A ladder of bounds on the lowest ¹Σg⁺, ³Σu⁺ and ¹Σu⁺ levels of two electrons on four charges 5/4 (line with spacings R, 2R/3 and R, R = 1.5 bohr)

Two electrons move in the continuum around fixed point charges: X(1), X(2), X(3) and X(4) lie on a line in that order, with spacings R, 2R/3 and R, where R = 1.5. In atomic units Ĥ = h₁ + h₂ + 1/r₁₂, with h = −∇²/2 − (5/4)/r_X(1) − (5/4)/r_X(2) − (5/4)/r_X(3) − (5/4)/r_X(4). Energies omit the Coulomb energy among the centres, (25/16)/1 + 2·(25/16)/1.5 + 2·(25/16)/2.5 + (25/16)/4 ≈ 5.286. The point group is D∞h, of whose rotations about the z axis only multiples of 45° are used to sort the states. In each of the sectors ¹Σg⁺ (totally symmetric), ³Σu⁺ (transforming like z) and ¹Σu⁺, the levels are E₀ ≤ E₁ ≤ …, with each multiplet counted once. Enclose E₀.

Bounds are rounded outwards (lower ones and ρ down, upper ones up). Percentage gaps come from the printed numbers.

The simplest bound unites the centres. With the hydrogen-like g_A = −∇²/2 − 5/r_A, h = (1/4)g_X(1) + (1/4)g_X(2) + (1/4)g_X(3) + (1/4)g_X(4), so dropping the repulsion and filling each g's shells gives at least −25 for singlets (1s²) and −15.625 for triplets (1s 2s). The states of h below −0.626 are counted by the eigenvalues above 1 of its Birman–Schwinger kernel. Expanding that in 1540 Sturmians, with a bound on the rest, shows that eigenvalue number 28 is at most 0.976, so there are only 27: 5×σg + 4×σu + 3×πu + 2×πg + 2×δg + δu + φu. Gaussian orbitals |i⟩ approximate those, and 2×πu + 2×σu + 2×σg + πg + δg more allow for correlation. Bounds on their residuals prove h ≥ Σ eᵢ|i⟩⟨i| − 0.626(1 − P), where P projects on all 39. These are the main ones used below, with their radius about the centre of charge, their mean inverse distance from each kind of centre (which shows where they sit) and their e:

orbital | √⟨r²⟩ | ⟨1/r_X(1)⟩ | ⟨1/r_X(2)⟩ | e
1σg | 1.06 | 0.54 | 1.34 | −3.404
1σu | 1.79 | 0.77 | 0.78 | −2.572
2σg | 2.19 | 0.85 | 0.64 | −2.092
2σu | 2.5 | 0.60 | 0.74 | −1.416
3σg | 2.6 | 0.39 | 0.50 | −1.365
3σu | 3.6 | 0.43 | 0.34 | −0.988

¹Σg⁺ has 7·8/2 (σg⊗σg) + 6·7/2 (σu⊗σu) + 5·6/2 (πu⊗πu) + 3·4/2 (πg⊗πg) + 3·4/2 (δg⊗δg) + 1·2/2 (δu⊗δu) + 1·2/2 (φu⊗φu) = 78 configurations. ³Σu⁺ has 7·6 (σg⊗σu) + 5·3 (πu⊗πg) + 3·1 (δg⊗δu) = 60 configurations. ¹Σu⁺ has 7·6 (σg⊗σu) + 5·3 (πu⊗πg) + 3·1 (δg⊗δu) = 60 configurations. Without repulsion a configuration has its bare energy, the sum of its e. A state with an electron outside P is only known to lie above −3.404 − 0.626 = −4.030, a ceiling on every bound from these orbitals. Bazley's projection restores part of the repulsion: by Cauchy–Schwarz, 1/r₁₂ is at least the operator that is (Q r₁₂ Q)⁻¹ on a set Q of configurations and 0 elsewhere, so that replacement lowers every level.

Alone in Q, a configuration is lifted by 1/⟨r₁₂⟩, which is less than its true ⟨1/r₁₂⟩, while the others stay at their bare energies. The lowest few are:

sector | configuration | bare | ⟨r₁₂⟩ | bare + 1/⟨r₁₂⟩ | ⟨1/r₁₂⟩
¹Σg⁺ | (1σg)² | −3.404 − 3.404 = −6.808 | 1.350 | −6.07 | 0.989
¹Σg⁺ | 1σg 2σg | −3.404 − 2.092 = −5.496 | 2.192 | −5.04 | 0.655
¹Σg⁺ | (1σu)² | −2.572 − 2.572 = −5.144 | 2.250 | −4.70 | 0.656
¹Σg⁺ | 1σg 3σg | −3.404 − 1.365 = −4.769 | 2.639 | −4.39 | 0.485
³Σu⁺ | 1σg 1σu | −3.404 − 2.572 = −5.976 | 2.202 | −5.52 | 0.528
³Σu⁺ | 1σg 2σu | −3.404 − 1.416 = −4.820 | 2.485 | −4.42 | 0.506
³Σu⁺ | 1σu 2σg | −2.572 − 2.092 = −4.664 | 3.218 | −4.35 | 0.392
³Σu⁺ | 1σg 3σu | −3.404 − 0.988 = −4.392 | 3.492 | −4.11 | 0.336
¹Σu⁺ | 1σg 1σu | −3.404 − 2.572 = −5.976 | 1.626 | −5.36 | 0.819
¹Σu⁺ | 1σg 2σu | −3.404 − 1.416 = −4.820 | 2.397 | −4.40 | 0.678
¹Σu⁺ | 1σu 2σg | −2.572 − 2.092 = −4.664 | 1.787 | −4.10 | 0.801
¹Σu⁺ | 1σg 3σu | −3.404 − 0.988 = −4.392 | 3.488 | −4.11 | 0.345

With Q made of all configurations of the lowest orbitals (51 s in all), each sector's first two levels are bounded as follows:

orbitals | size of Q in ¹Σg⁺ | E₀ ≥ | E₁ ≥ | size of Q in ³Σu⁺ | E₀ ≥ | E₁ ≥ | size of Q in ¹Σu⁺ | E₀ ≥ | E₁ ≥
1 | 1 | −6.068 | −5.496 | 0 | −5.976 | −4.820 | 0 | −5.976 | −4.820
2 | 2 | −6.054 | −5.496 | 1 | −5.522 | −4.820 | 1 | −5.361 | −4.820
3 | 4 | −6.034 | −5.001 | 2 | −5.505 | −4.820 | 2 | −5.353 | −4.820
5 | 5 | −6.027 | −5.001 | 2 | −5.505 | −4.820 | 2 | −5.353 | −4.820
7 | 10 | −6.013 | −4.990 | 6 | −5.492 | −4.402 | 6 | −5.321 | −4.392
12 | 15 | −6.013 | −4.989 | 10 | −5.491 | −4.401 | 10 | −5.317 | −4.344
18 | 29 | −6.005 | −4.976 | 18 | −5.490 | −4.396 | 18 | −5.315 | −4.339
27 | 39 | −6.004 | −4.975 | 28 | −5.488 | −4.389 | 28 | −5.310 | −4.328
33 | 59 | −5.983 | −4.949 | 42 | −5.485 | −4.381 | 42 | −5.308 | −4.323
39 | 78 | −5.970 | −4.943 | 60 | −5.480 | −4.366 | 60 | −5.288 | −4.289

For a normalized ψ of K symmetrized correlated Gaussians, λ = ⟨Ĥ⟩ is an upper bound and r = (Ĥ − λ)ψ is the residual. If λ < ρ ≤ E₁, then (Ĥ − E₀)(Ĥ − ρ) ≥ 0, which gives Temple's E₀ ≥ λ − ‖r‖²/(ρ − λ). Even with half its kinetic energy, h is certified to stay above −4.6. So with T the electrons' kinetic energy and any s > 0, Ĥ + c ≥ (T + s)/2 for c = 9.2 + s/2. Dividing the product by Ĥ + c discounts the residual's short wavelengths, and gives the weighted bound E₀ ≥ λ − μ(ρ + c)/(ρ − λ) for a certified μ ≥ 2⟨r|(T + s)⁻¹|r⟩. Both norms are rounded up far enough to cover the rounding of λ.

¹Σg⁺ has ρ = −4.943, s = 2 and c = 10.2:

K | λ | ‖r‖² | μ | Temple's bound | weighted bound | seconds
4 | −5.887 | 1.79 | 0.0846 | −7.79 | −6.359 | 0.1
8 | −5.918 | 1.55 | 0.0342 | −7.51 | −6.103 | 0.2
16 | −5.9310 | 0.829 | 0.00818 | −6.771 | −5.9746 | 0.5
32 | −5.93392 | 0.433 | 0.00154 | −6.371 | −5.94209 | 1.1
64 | −5.934446 | 0.158 | 0.000155 | −6.094 | −5.935268 | 3.3
128 | −5.9344974 | 0.0578 | 1.20×10⁻⁵ | −5.9928 | −5.9345611 | 13
256 | −5.93450123 | 0.0238 | 1.20×10⁻⁶ | −5.9586 | −5.93450760 | 54

In the last row ρ − λ = 0.99150123, so the weighted bound subtracts 1.20×10⁻⁶·5.257/0.99150123 ≤ 0.00000637.

³Σu⁺ has ρ = −4.366, s = 2 and c = 10.2:

K | λ | ‖r‖² | μ | Temple's bound | weighted bound | seconds
4 | −5.415 | 2.31 | 0.114 | −7.62 | −6.050 | 0.08
8 | −5.455 | 1.53 | 0.0387 | −6.86 | −5.663 | 0.2
16 | −5.4707 | 0.843 | 0.00841 | −6.234 | −5.5152 | 0.4
32 | −5.47378 | 0.411 | 0.00151 | −5.845 | −5.48174 | 1.2
64 | −5.474311 | 0.180 | 0.000158 | −5.637 | −5.475143 | 4.2
128 | −5.4743641 | 0.0588 | 1.20×10⁻⁵ | −5.5275 | −5.4744273 | 13
256 | −5.4743677 | 0.0281 | 1.95×10⁻⁶ | −5.4998 | −5.4743780 | 50

In the last row ρ − λ = 1.1083677, so the weighted bound subtracts 1.95×10⁻⁶·5.834/1.1083677 ≤ 0.0000103.

¹Σu⁺ has ρ = −4.289, s = 2 and c = 10.2:

K | λ | ‖r‖² | μ | Temple's bound | weighted bound | seconds
4 | −5.202 | 2.38 | 0.121 | −7.81 | −5.986 | 0.09
8 | −5.240 | 1.69 | 0.0492 | −7.02 | −5.546 | 0.2
16 | −5.2602 | 1.01 | 0.0121 | −6.31 | −5.3339 | 0.4
32 | −5.2647 | 0.481 | 0.00217 | −5.758 | −5.2779 | 1.1
64 | −5.26554 | 0.226 | 0.000251 | −5.497 | −5.26706 | 3.7
128 | −5.265633 | 0.0768 | 2.20×10⁻⁵ | −5.3443 | −5.265767 | 13
256 | −5.2656408 | 0.0311 | 2.47×10⁻⁶ | −5.2975 | −5.2656558 | 51

In the last row ρ − λ = 0.9766408, so the weighted bound subtracts 2.47×10⁻⁶·5.911/0.9766408 ≤ 0.0000150.

Here are the lower bounds together. In brackets is each one's gap to the best upper bound, relative to the ionization energy (the ion's ground energy, from a separate trial function, less this level's upper bound: −3.404 + 5.934 = 2.530 for ¹Σg⁺, −3.404 + 5.474 = 2.070 for ³Σu⁺, −3.404 + 5.265 = 1.861 for ¹Σu⁺).

method | ¹Σg⁺ | ³Σu⁺ | ¹Σu⁺
united centres | −25 (754%) | −15.625 (490%) | −25 (1060%)
bare | −6.808 (35%) | −5.976 (24%) | −5.976 (38%)
Bazley, one configuration | −6.068 (5.3%) | −5.522 (2.3%) | −5.361 (5.1%)
Bazley, 39 orbitals | −5.970 (1.4%) | −5.480 (0.27%) | −5.288 (1.2%)
Temple | −5.9586 (0.95%) | −5.4998 (1.2%) | −5.2975 (1.7%)
weighted | −5.93450760 (0.00025%) | −5.4743780 (0.00050%) | −5.2656558 (0.00081%)
E₀ ∈ | [−5.93450760, −5.93450123] | [−5.4743780, −5.4743677] | [−5.2656558, −5.2656408]

³Σu⁺ − ¹Σg⁺ is in [0.46012323, 0.46013990], and the first row whose bound on ³Σu⁺ proves that order is "Bazley, one configuration". ¹Σu⁺ − ¹Σg⁺ is in [0.66884543, 0.66886680], and the first row whose bound on ¹Σu⁺ proves that order is "Bazley, one configuration". Adding at least 5.286 for the centres puts ¹Σg⁺ above −0.649, at least 0.913 above separated centres with one 1s electron on a charge 5/4 and one 1s electron on another charge 5/4 (−25/32 − 25/32 = −1.5625). Adding at least 5.286 for the centres puts ³Σu⁺ above −0.189, at least 1.373 above separated centres with one 1s electron on a charge 5/4 and one 1s electron on another charge 5/4. The lowest triplet is ³Σu⁺, as the same methods give ³Σg⁺ ≥ −5.030, ³Πu ≥ −4.651, ³Πg ≥ −4.281 and at least −4.113 in every other sector. The last trial functions have these means, which are not bounds (Σ runs over the electrons, and equivalent centres are averaged):

state | kinetic energy | r₁₂ | 1/r₁₂ | Σ1/r_X(1) | Σ1/r_X(2)
¹Σg⁺ | 2.173 | 1.69 | 0.764 | 1.145 | 2.404
³Σu⁺ | 2.420 | 2.42 | 0.475 | 1.355 | 1.993
¹Σu⁺ | 2.423 | 2.03 | 0.617 | 1.334 | 1.988